A particle in a nonomino

A · · ·
B C D E
F G H I

A to I are unit squares. Bound the lowest eigenvalue λ of the continuum −∇² in the lettered region, with ψ = 0 on its walls. Then bound the probabilities of some well-occupied squares.

Bounds, including those on probabilities, are rounded outwards (lower ones down, upper ones up). Gaps and the probabilities' ranges come from the printed bounds.

Enlarging the region lowers λ, so the enclosing 4×3 box gives λ ≥ π²(1/16 + 1/9) ≥ 1.713. Rounding it into a disc of the same area 9 also lowers it (Faber–Krahn), so λ ≥ 2.4048²π/9 ≥ 2.018. Along a wall-to-wall chord of length ℓ, the kinetic energy is at least π²/ℓ² per unit probability. Summed over the axis-parallel chords through a point, 1/ℓ² is 1/16 + 1/9 = 25/144 in B and F; 1/16 + 1/4 = 5/16 in C, D, E, G, H and I; 1/9 + 1 = 10/9 in A. So λ ≥ 25π²/144 ≥ 1.713.

The inscribed 4×2 rectangle BCDEFGHI gives λ ≤ 5π²/16 ≤ 3.085. A better trial state mixes the normalized ground states of two rectangles, each extended by zero: u₁ on BCDEFGHI (4×2, level 3.085) and u₂ on ABF (1×3, level 10.97). Where they overlap, (∫uᵢuⱼ, ∫∇uᵢ·∇uⱼ) is (0.194, 0.334) for u₁u₂. These are rounded to the safe side, and ψ = 25u₁ + u₂ has ∫ψ² ≥ 635.7 and ∫|∇ψ|² ≤ 1955.795, so λ ≤ 3.077.

Hersch's method gives each shared edge its own number p, and adds p∫ψ² over that edge to the energy on one side and −p∫ψ² on the other, which changes nothing in total. Each square then separates into intervals with these Robin coefficients at their ends (∞ at walls), and λ is at least the lowest square's level. The table gives each interval's two coefficients and its ground state, with rounded constants and coordinates measured within the square, and adds up the exact levels, each rounded down.

square | x ends: ground state | y ends: ground state | level ≥
A | (∞, ∞): sin(πx) | (−2.64, ∞): sinh(2.61(1−y)) | 9.869 − 6.821 = 3.048
B | (∞, −0.43): sin(1.24x) | (0.1, 2.64): sin(1.22(1−y) + 0.43) | 1.527 + 1.487 = 3.014
C | (0.43, 0.05): cos(0.656x − 0.58) | (0.06, ∞): sin(1.61(1−y)) | 0.430 + 2.585 = 3.015
D | (−0.05, 0.81): cos(0.755x + 0.066) | (−0.01, ∞): sin(1.56(1−y)) | 0.569 + 2.447 = 3.016
E | (−0.81, ∞): sin(0.741(1−x)) | (0, ∞): cos(πy/2) | 0.548 + 2.467 = 3.015
F | (∞, −0.73): sin(0.876x) | (∞, −0.1): sin(1.50y) | 0.767 + 2.263 = 3.030
G | (0.73, 0.08): cos(0.823x − 0.73) | (∞, −0.06): sin(1.53y) | 0.676 + 2.345 = 3.021
H | (−0.08, 0.81): cos(0.729x + 0.11) | (∞, 0.01): sin(1.58y) | 0.531 + 2.487 = 3.018
I | (−0.81, ∞): sin(0.741(1−x)) | (∞, 0): sin(πy/2) | 0.548 + 2.467 = 3.015

Hence λ ≥ 3.014, set by B. Subdividing tightens this. Each row below uses the optimal p on its grid for the lower bound, and Rayleigh–Ritz with piecewise biquadratic functions for the upper one. Graded parts grow as 1:3:5:… from both ends.

parts per side | numbers p | functions | lower | upper | gap/upper | time
1 | 11 | 23 | 3.018 | 3.074 | 1.8% | 7 ms
2 equal | 58 | 117 | 3.031 | 3.052 | 0.69% | 20 ms
4 equal | 260 | 521 | 3.0397 | 3.0487 | 0.30% | 30 ms
8 equal | 1096 | 2193 | 3.0440 | 3.0480 | 0.13% | 0.1 s
8 graded | 1096 | 2193 | 3.0457 | 3.0477 | 0.066% | 0.1 s
16 graded | 4496 | 8993 | 3.04701 | 3.04754 | 0.017% | 0.5 s

The certificate's 3.014 closes 97% of the gap between Faber–Krahn's 2.018 and the upper bound 3.04754.

Add a potential ±v where the ground state has probability P. As a trial state it gives λ(±v) ≤ λ ± vP, so with λ ≤ 3.04754, Hersch's lower bounds on λ(+v) and λ(−v) confine P.

place | v | λ(+v) ≥ | λ(−v) ≥ | proved range of P | best trial state
C | 0.2 | 3.08815 | 3.00345 | 20.3% to 22.1% | 21.2%
G | 0.2 | 3.08698 | 3.00469 | 19.7% to 21.5% | 20.6%
D | 0.2 | 3.08462 | 3.00695 | 18.5% to 20.3% | 19.4%
H | 0.2 | 3.08452 | 3.00704 | 18.4% to 20.3% | 19.4%